The best shape of cluster for the Kondo lattice model on the stacked kagome lattice at n = 1

Spin-½ electrons move on an infinite three-dimensional lattice with sites A, B and C in each cell. Each site i also has a localized spin ½, labelled i′. Each cell's bonds, with the far end's cell offset in brackets, are of two types:
  α: A–B, A–C, B–C, B–A(1,0,0), C–A(0,1,0), B–C(1,−1,0), with t = 1
  β (between layers): A–A(0,0,1), B–B(0,0,1), C–C(0,0,1), with t = 0.5
Each site has six bonds.

  H = −Σ_bonds t T_ij + Σ_sites J_K S_i·S_i′,

with T_ij = Σ_σ (c†_iσ c_jσ + h.c.), n_i = n_i↑ + n_i↓ and S_i the spin at i. Here J_K = 3. There is n = 1 electron per site, and e is the ground-state energy per site.

Which of these clusters of four sites gives the highest lower bound on e? Sites are named by position, so B100 is site B of cell (1,0,0).
  (a) A000 B000 A001 A002
  (b) A000 A001 B001 B002
  (c) A000 A001 B001 A002
  (d) A010 B010 A011 C100
  (e) A010 B010 B011 C100
  (f) A000 B000 A001 C001
  (g) A000 B000 A001 B001
  (h) A000 B000 C000 A001

Bounds are rounded outwards (lower ones down, upper ones up). Gaps come from the printed numbers.

Averaging a ground state over the lattice's symmetries keeps its energy and gives equivalent terms equal means. All sites are equivalent. So if a cluster operator h has the same total coefficient, for each type of term, as one cell of H − μ Σ n_i, then 3e − 3μ = ⟨h⟩, which is at least the lowest level λ of h over all sectors of particle number and Sᶻ. Each bound has its own best μ, and a cluster's means refer to a mixture of the lowest states of h with the right density. A cell has six α bonds and three β bonds, so with the sites numbered as listed, equal weights are:
cluster | bonds | shape | weight of a bond (α, β) | of a site
(a) | α 12, β 13 34 | path | 6, 3/2 | 3/4
(b) | α 23, β 12 34 | path | 6, 3/2 | 3/4
(c) | α 23, β 12 24 | star | 6, 3/2 | 3/4
(d) | α 12 24, β 13 | path | 3, 3 | 3/4
(e) | α 12 24, β 23 | star | 3, 3 | 3/4
(f) | α 12 34, β 13 | path | 3, 3 | 3/4
(g) | α 12 34, β 13 24 | 4-ring | 3, 3/2 | 3/4
(h) | α 12 13 23, β 14 | triangle, one dangling site | 2, 3 | 3/4

Upper bounds come from trial states. Uncorrelated sites, filled at random so as to minimize just the on-site terms, have energy −2.25. A Fermi sea among frozen local spins (hardly any net spin) gives e ≤ −1.9288. Separate rods holding 5/9 of the bonds, in matrix-product states of bond dimension 120, give e ≤ −2.6233. A gap is the distance from a lower bound to −2.6233, relative to the energy −2.25 + 2.6233 = 0.3733 gained over the uncorrelated sites.

Each bound is at its best μ. N lists the particle numbers in one optimal mixture, with uncertified probabilities.
cluster | equal weights | optimized weights | gap | N | seconds
(a) | −5.2718 | −4.4202 | 481% | 4 | 0.9
(b) | −5.2378 | −4.4145 | 480% | 4 | 0.2
(c) | −5.2373 | −4.3657 | 467% | 3 (0.124), 4 (0.753), 5 (0.123) | 0.2
(d) | −4.1361 | −3.8673 | 333% | 4 | 0.3
(e) | −4.0624 | −3.4610 | 224% | 3 (0.229), 4 (0.540), 5 (0.229), others (0.002) | 0.3
(f) | −4.4277 | −4.4150 | 480% | 4 | 0.2
(g) | −4.3261 | −4.3261 | 456% | 4 | 0.1
(h) | −3.5559 | −3.3119 | 184% | 3 (0.133), 4 (0.734), 5 (0.133) | 0.3

Cluster (h) is best either way. Reweighting helps (c) most, by 0.8716.

The weights of (a), at μ = 0, round to
  h = −6 T_12 − 1.5 T_13 + 7.98 S_1·S_1′ + 1.02 S_2·S_2′.
With 0, 1, 2, … electrons the lowest levels are about 0.00, −9.87, −13.257, −13.260, −13.260, −13.260, −13.257, −9.87, 0.00. The proved minimum gives e ≥ −13.2605/3 ≥ −4.4202.

The weights of (e), at μ = 0, round to
  h = −6(T_12 + T_24)/2 − 1.5 T_23 + 9 S_2·S_2′.
The levels are about 0.00, −9.00, −10.383, −10.383, −10.383, −10.383, −10.383, −9.00, 0.00. The proved minimum gives e ≥ −10.3830/3 = −3.4610.

For (h), at μ = 0.64, h is the sum over rows of the coefficient times the average of the operators.
operators | equal share | mean at equal shares (uncertified) | optimized coefficient, rounded
T_ij on α bonds, total −6:
  T_12, T_13 | 2/3 | 0.82 | −5.06
  T_23 | 1/3 | 1.06 | −0.94
S_i·S_i′, total 9:
  S_1·S_1′ | 1/4 | −0.35 | 7.08
  S_2·S_2′, S_3·S_3′ | 1/2 | −0.41 | 1.9
  S_4·S_4′ | 1/4 | −0.55 | 0.02
n_i, total −1.92:
  n_1 | 1/4 | 0.98 | −0.57
  n_2, n_3 | 1/2 | 0.96 | −1.41
  n_4 | 1/4 | 1.11 | 0.06
The terms that leave no choice add −1.5 T_14.
The levels are about 0.00, −8.14, −11.08, −11.855, −11.855, −11.857, −11.32, −10.47, −3.84. The proved minimum gives e ≥ [−11.8574 + 0.64 × 3]/3 ≥ −3.3125. A separate certificate, not shown, has less rounded coefficients, and its own minimum over all particle numbers gives −3.3119. Equal weights let ⟨T_23⟩ exceed ⟨T_12⟩ by 0.24, and the optimum brings both to about 0.83.

The gap 0.6886 of (h) splits among the terms of H by the difference of their uncertified means:
term | coefficient per site | mean in the bound | in the best trial state | part of the gap
T_ij on α bonds | −2 | 0.8294 | 0.3687 | 0.921
T_ij on β bonds | −0.5 | 0.6875 | 0.0000 | 0.344
S_i·S_i′ | 3 | −0.4365 | −0.6286 | −0.576

Two shapes can share H, each adding its own λ. Pairing (h) with (a), (b), (c), (d), (e), (f) or (g) gains nothing at this precision.

Result: −3.3119 ≤ e ≤ −2.6233, a gap of 184%. The lower bound comes from the separate certificate for cluster (h).

With J_K tripled, the optimized bounds become (a) −7.4404, (b) −7.4374, (c) −7.4200, (d) −7.2330, (e) −7.0973, (f) −7.4379, (g) −7.4323 and (h) −7.0926, so the lead is unchanged.